The valence s population of C in quartet KC from energy bounds alone

KC has a bond of 2.57 Å, with z pointing from K to C. Ĥ is the Coulomb Hamiltonian of 5 electrons (20 more are frozen) in 8 orbitals: 7σ² 8σ¹ 3π² of Hartree–Fock (ROHF) in def2-TZVP, and the 4 virtual combinations closest to the ANO-RCC-MB space. Its rounded integrals define a finite-basis problem, not the continuum one. Energies are in mEh, with totals counted from E(ROHF) = −636.896 Eh. The spin-averaged Fock levels are 7σ −552 (89% on C), 8σ 2 (97% on C), 3π 5 (96% on C), 9σ 15 (98% on K), 4π 95 (96% on K) and 10σ 164 (90% on K). Percentages are uncertified weights of orbitals on atoms and, below, of vectors in excitations i → a of the ROHF determinant (only the largest are listed).

ψ is the lowest of 144 ⁴A₂ states (in C₂v), and A is the valence s population of C, the number of electrons in that atomic orbital. Operators are projected on these states. Atomic orbitals are the valence ANO-RCC-MB functions, projected on the active orbitals and Löwdin-orthogonalized. Enclose ⟨A⟩ in ψ from the concavity of the lowest energy of Ĥ + λA, using a sharp floor under the second level and these trial states, found anew at each λ in fixed orbitals: configuration interaction truncated by excitation rank. Bounds are rounded outwards. Widths are taken from the printed bounds; other table entries, intermediate steps and diagnostics use unrounded values.

As exceptions, the worked example's bounds on ⟨A⟩, its δ, each λ* and ratios quoted in the text come from the printed numbers. The Ritz bound U is rounded up, and Temple's L down.

Shell by shell, ROHF gives 2×0.8896 (7σ) + 0.0169 (8σ) ≈ 1.796. A's spectrum lies between A₋ = 0 and A₊ = 2. With ψ as a trial state, the lowest ⁴A₂ level of Ĥ + λ(A − 1.8) obeys E₀(λ) ≤ E₀(0) + λ(⟨A⟩ − 1.8). So ⟨A⟩ is enclosed by a Ritz bound U ≥ E₀(0) and Temple's L = E − σ²/(β − E) ≤ E₀(±λ), where E and σ are a trial state's mean energy and spread. β is the second level (at λ = 0, 82% 8σ → 9σ) rounded down, and is proved by an untimed Cholesky factorization after lifting the lowest state. λ is in mEh.

CISD (59 functions) has U = −5.20. At λ = 50, L = −8.004 − 16.024²/(112 + 8.004) ≈ −10.15, so ⟨A⟩ ≥ 1.8 + (−10.15 + 5.20)/50 ≈ 1.70. At λ = −100, L = −6.373 − 17.284²/(103 + 6.373) ≈ −9.11, so ⟨A⟩ ≤ 1.8 + (−5.20 + 9.11)/100 ≈ 1.84.
λ | E | σ | β | L | ⟨A⟩
−500 | −50.80 | 22.8 | 51 | −55.90 | ≤ 1.91
−200 | −13.33 | 18.5 | 93 | −16.57 | ≤ 1.86
−100 | −6.37 | 17.3 | 103 | −9.11 | ≤ 1.84
−50 | −4.86 | 16.7 | 107 | −7.37 | ≤ 1.85
−20 | −4.81 | 16.5 | 109 | −7.20 | ≤ 1.90
0 | −5.20 | 16.3 | 110 | −7.52 | –
10 | −5.54 | 16.2 | 111 | −7.81 | ≥ 1.53
20 | −5.99 | 16.2 | 111 | −8.23 | ≥ 1.64
50 | −8.00 | 16.0 | 112 | −10.15 | ≥ 1.70
100 | −14.07 | 16.0 | 112 | −16.10 | ≥ 1.69
200 | −40.03 | 17.2 | 78 | −42.54 | ≥ 1.61

Summed over excited states, the uncertified curvature −E₀″(0) is χ = 2×0.0597²/170 (91% 3π → 4π) + 2×0.151²/249 (67% 7σ → 9σ) + 2×0.324²/372 (90% 7σ → 10σ) + 2×0.181²/745 (70% 7σ → 10σ) + … ≈ 0.000979. If the uncertainty δ = U − L(0) = 2.32 and χ stayed constant, ±λ would give a width of 2δ/λ + χλ, which is least, 0.13, at λ* = √(4.64/0.000979) ≈ 69. Of the actual 0.14, rounding aside, about 49% comes from curvature, 47% from the errors of L and the rest from the error of U.

For each trial space, trying round λ in a range set by λ*, the excitation gap and A's spread, and with the width in units of 0.0251, the distance from ROHF's 1.7960 to the uncertified true 1.7709:
trial | dimension | ms each | δ | λ* | best λ tried | lower | upper | width
ROHF | 1 | <0.1 | 33 | 260 | ±100 | 1.3 | A₊ | 28
CIS | 14 | 0.1 | 29 | 240 | ±200 | 1.38 | 1.98 | 24
CISD | 59 | 0.1 | 2.3 | 69 | 50, −100 | 1.70 | 1.84 | 5.6
CISDT | 116 | 0.3 | 0.011 | 4.7 | ±5 | 1.7664 | 1.7756 | 0.37
CISDTQ | 142 | 0.5 | 0.00021 | 0.65 | ±0.5 | 1.7702 | 1.7716 | 0.056

From CISD to CISDTQ, δ shrinks 11000-fold and the width 100-fold. The ROHF value, 1.79599, is first excluded by CISDT, and CISDTQ proves that correlation in this space lowers ⟨A⟩ by 0.0243 to 0.0258. Of the uncertified shift, −0.0251, changes of occupation (chiefly 7σ −0.010, 3π −0.004, 9σ +0.003, 4π +0.006 and 10σ +0.006) supply −0.0087. The other −0.0164 is off-diagonal, A_pq times the density matrix, with its largest term from 7σ–10σ (2×0.286×(−0.0276) ≈ −0.016).

Varying K–C, with new orbitals but λ kept near its best value above, CISDTQ gives:
K–C | ROHF value | β − U | δ | λ | lower | upper
2.20 Å | 1.797 | 123 | 0.00025 | ±1 | 1.7700 | 1.7715
2.57 Å | 1.796 | 115 | 0.00021 | ±0.5 | 1.7702 | 1.7716
3.00 Å | 1.819 | 95 | 0.00014 | ±0.5 | 1.7948 | 1.7960